Weighted cluster bounds for the Hubbard model on the hexagonal close-packed lattice at n = 1

Spin-½ electrons move on an infinite three-dimensional lattice with sites A and B in each cell. Each cell's bonds, with the far end's cell offset in brackets, are of two types:
  α: A–B, B–A(1,0,0), B–A(0,1,0), B–A(0,0,1), B–A(1,0,1), B–A(0,1,1)
  β: A–A(1,0,0), B–B(1,0,0), A–A(0,1,0), B–B(0,1,0), A–A(1,−1,0), B–B(1,−1,0)
Each site has twelve bonds.

  H = −Σ_bonds t T_ij + Σ_sites U d_i,

with T_ij = Σ_σ (c†_iσ c_jσ + h.c.), n_i = n_i↑ + n_i↓ and d_i = n_i↑ n_i↓. Here t = 1 and U = 6. There is n = 1 electron per site, and e is the ground-state energy per site. How well do clusters of 2 to 8 sites, and stars, bound e from below?

Bounds are rounded outwards (lower ones down, upper ones up), and levels are rounded down unless marked “about”. Unless stated otherwise, gaps and percentages come from the printed numbers.

Single bonds. Sharing each site's terms equally among its bonds writes H as a sum of two-site operators h.
  α, 6 per cell: h = −T_12 + 0.5(d_1 + d_2). Its covalent and even ionic singlets form [[0, −2], [−2, 0.5]]. With N = 0 to 4 electrons the lowest levels are 0, −1, 0.25 − 0.25√65 ≥ −1.7656, −0.5 and 1.
  β, 6 per cell: the same h as α.
The minima add, so e ≥ [6 × (−1.7656) + 6 × (−1.7656)]/2 = −10.5936.

Stars. Give each site its own terms, with μ = 3, and half of each of its bonds. Its neighbours then enter through a single orbital 2, with hopping ½√(Σt²).
  Σt² = 12 × 1², so h = −√3 T_12 + 6 d_1 − 3 n_1, with lowest levels 0, −1.5 − 0.5√21 ≥ −3.7913, −1.5 − 0.5√57 ≥ −5.2750, −1.5 − 0.5√21 ≥ −3.7913 and 0 for N = 0 to 4.
So e ≥ [2 × (−5.2750) + 3 × 2]/2 = −2.2750.

Upper bounds come from trial states. Uncorrelated sites, filled at random so as to minimize just the on-site terms, have energy 0. A Hartree–Fock state in a doubled cell (local spins up to 0.13, hardly any net spin) gives e ≤ −1.1168. Separate rods holding 5/9 of the bonds, in matrix-product states of bond dimension 50, give e ≤ −0.7080. A gap is the distance from a lower bound to −1.1168, relative to the energy 1.1168 gained over the uncorrelated sites.

Anderson's clusters. Averaging a ground state over the lattice's symmetries keeps its energy and gives equivalent terms equal means. All sites are equivalent. So if a cluster operator h has the same total coefficient, for each type of term, as one cell of H − μ Σ n_i, then 2e − 2μ = ⟨h⟩, which is at least the lowest level λ of h over all sectors of particle number and Sᶻ. Each bound has its own best μ, and a cluster's means refer to a mixture of the lowest states of h with the right density. The table gives the lower bound on e when each total is shared equally, and when the shares are optimized. Sites are named by position, so B100 is site B of cell (1,0,0).
row | sites | shape | bonds | largest sector | equal weights | optimized | gap | seconds
(a) | A000 B000 A010 | triangle | 2α 1β | 9 | −5.9827 | −5.4206 | 385% | 0.1
(b) | A000 B000 A010 A100 | complete graph | 3α 3β | 36 | −3.0691 | −3.0691 | 175% | <0.1
(c) | B000 A001 B001 A011 A101 | seven triangles | 6α 3β | 100 | −2.9937 | −2.7477 | 146% | 0.2
(d) | B000 A010 B010 A100 B100 A110 | eight triangles | 6α 6β | 400 | −2.8270 | −2.8270 | 153% | 0.2
(e) | A011 B100 A101 B101 A111 A201 | eight triangles | 6α 5β | 400 | −3.1953 | −2.6645 | 139% | 0.5
(f) | A000 B000 A010 B010 A100 B100 A110 | eleven triangles | 7α 8β | 1225 | −3.0499 | −2.7952 | 150% | 2
(g) | A021 B110 A111 B111 A121 A201 A211 | nine triangles | 6α 7β | 1225 | −3.2006 | −2.6327 | 136% | 1
(h) | A000 B000 A010 B010 A100 B100 A110 B110 | 14 triangles | 8α 10β | 4900 | −2.8897 | −2.6678 | 139% | 6
(i) | A010 B010 A020 A100 B100 A110 B110 A200 | 13 triangles | 7α 10β | 4900 | −3.0804 | −2.7444 | 146% | 11
With equal weights (e), (f), (g), (h) and (i) each lose to some smaller cluster. Optimized, (c) with 5 sites beats every equal-weight row. At equal size, optimized (e) beats (d) and (g) beats (f) despite having fewer bonds. No row reaches the star bound.

Number the sites as listed, from 1. Row (a) has bonds α 12 23, β 13. Its optimized weights, at μ = 9.5, round to
  h = −6(T_12 + T_23)/2 − 6 T_13 + 11.97(d_1 + d_3)/2 + 0.03 d_2 − 17.58(n_1 + n_3)/2 − 1.42 n_2.
With 0, 1, 2, … electrons the lowest levels are about 0.00, −16.02, −29.843, −29.842, −29.839, −29.20, −26.00. The proved minimum gives e ≥ [−29.8427 + 9.5 × 2]/2 ≥ −5.4214. A separate certificate, not shown, has less rounded coefficients, and its own minimum over all particle numbers gives −5.4206.

Row (c) has bonds α 12 14 15 23 34 35, β 24 25 45. Its optimized weights, at μ = 5.26, round to
  h = −6(T_12 + T_14 + T_15 + T_23 + T_34 + T_35)/6 − 6(T_24 + T_25 + T_45)/3 + 1.95(d_1 + d_3)/2 + 10.05(d_2 + d_4 + d_5)/3 − 1.02(n_1 + n_3)/2 − 9.5(n_2 + n_4 + n_5)/3.
The levels are about 0.00, −7.97, −15.18, −15.64, −15.97, −16.016, −16.002, −14.98, −13.41, −11.22, −9.04. The proved minimum gives e ≥ [−16.0157 + 5.26 × 2]/2 ≥ −2.7479. A separate certificate with less rounded coefficients gives −2.7477.

Row (e) has bonds α 23 25 26 34 45 46, β 13 15 35 36 56. Its optimized weights, at μ = 4.58, round to
  h = −4.42(T_23 + T_25 + T_34 + T_45)/4 − 1.58(T_26 + T_46)/2 − 1.03(T_13 + T_15)/2 − 1.7 T_35 − 3.27(T_36 + T_56)/2 + 0.48 d_1 + 2.41(d_2 + d_4)/2 + 6.77(d_3 + d_5)/2 + 2.34 d_6 − 0.07 n_1 − 1.33(n_2 + n_4)/2 − 5.7(n_3 + n_5)/2 − 2.06 n_6.
The levels are about 0.00, −6.96, −13.25, −13.83, −14.29, −14.452, −14.491, −14.484, −13.86, −12.50, −10.99, −8.72, −6.32. The proved minimum gives e ≥ [−14.4914 + 4.58 × 2]/2 = −2.6657. A separate certificate with less rounded coefficients gives −2.6645.

Row (g) has bonds α 23 25 27 34 45 47, β 13 15 35 36 37 57 67. In its certificate, at μ = 4.57, h is the sum over rows of the coefficient times the average of the operators.
operators | equal share | mean at equal shares (uncertified) | optimized coefficient, rounded
T_ij on α bonds, total −6:
  T_23, T_34 | 1/3 | 0.24 | −2.24
  T_25, T_27, T_45, T_47 | 2/3 | 0.88 | −3.76
T_ij on β bonds, total −6:
  T_13, T_36 | 2/7 | 1.21 | −0.56
  T_15, T_67 | 2/7 | 0.85 | −0.67
  T_35, T_37 | 2/7 | 0.50 | −3.21
  T_57 | 1/7 | 0.26 | −1.56
d_i, total 12:
  d_1, d_6 | 2/7 | 0.31 | 0.55
  d_2, d_4 | 2/7 | 0.11 | 2.47
  d_3 | 1/7 | 0.14 | 3.28
  d_5, d_7 | 2/7 | 0.15 | 5.7
n_i, total −9.14:
  n_1, n_6 | 2/7 | 1.22 | −0.17
  n_2, n_4 | 2/7 | 0.95 | −1.32
  n_3 | 1/7 | 0.87 | −2.78
  n_5, n_7 | 2/7 | 0.90 | −4.87
The levels are about 0.00, −6.76, −12.90, −13.48, −13.99, −14.27, −14.392, −14.408, −14.400, −14.16, −13.62, −12.32, −10.55, −8.51, −6.28. The proved minimum gives e ≥ [−14.4083 + 4.57 × 2]/2 ≥ −2.6342. A separate certificate with less rounded coefficients gives −2.6327. Equal weights let ⟨T_13⟩ exceed ⟨T_57⟩ by 0.95, and the optimum brings both to about 0.63.

Reweighting (g) gains 0.5679, or 27% of its gap at equal weights. By the unrounded bounds of separate runs, reweighting only T_ij gives 51% of that gain, only n_i gives 16% and only d_i gives 14%. Reweighting all but T_ij gives 23%, all but n_i gives 64% and all but d_i gives 83%.

The gap 1.5159 of (g) splits among the terms of H by the difference of their uncertified means:
term | coefficient per site | mean in the bound | in the best trial state | part of the gap
T_ij on α bonds | −3 | 0.5790 | 0.4069 | 0.516
T_ij on β bonds | −3 | 0.6350 | 0.4291 | 0.618
d_i | 6 | 0.1682 | 0.2319 | 0.382

Result: −2.2750 ≤ e ≤ −1.1168, a gap of 104%. The lower bound comes from the stars, as worked above.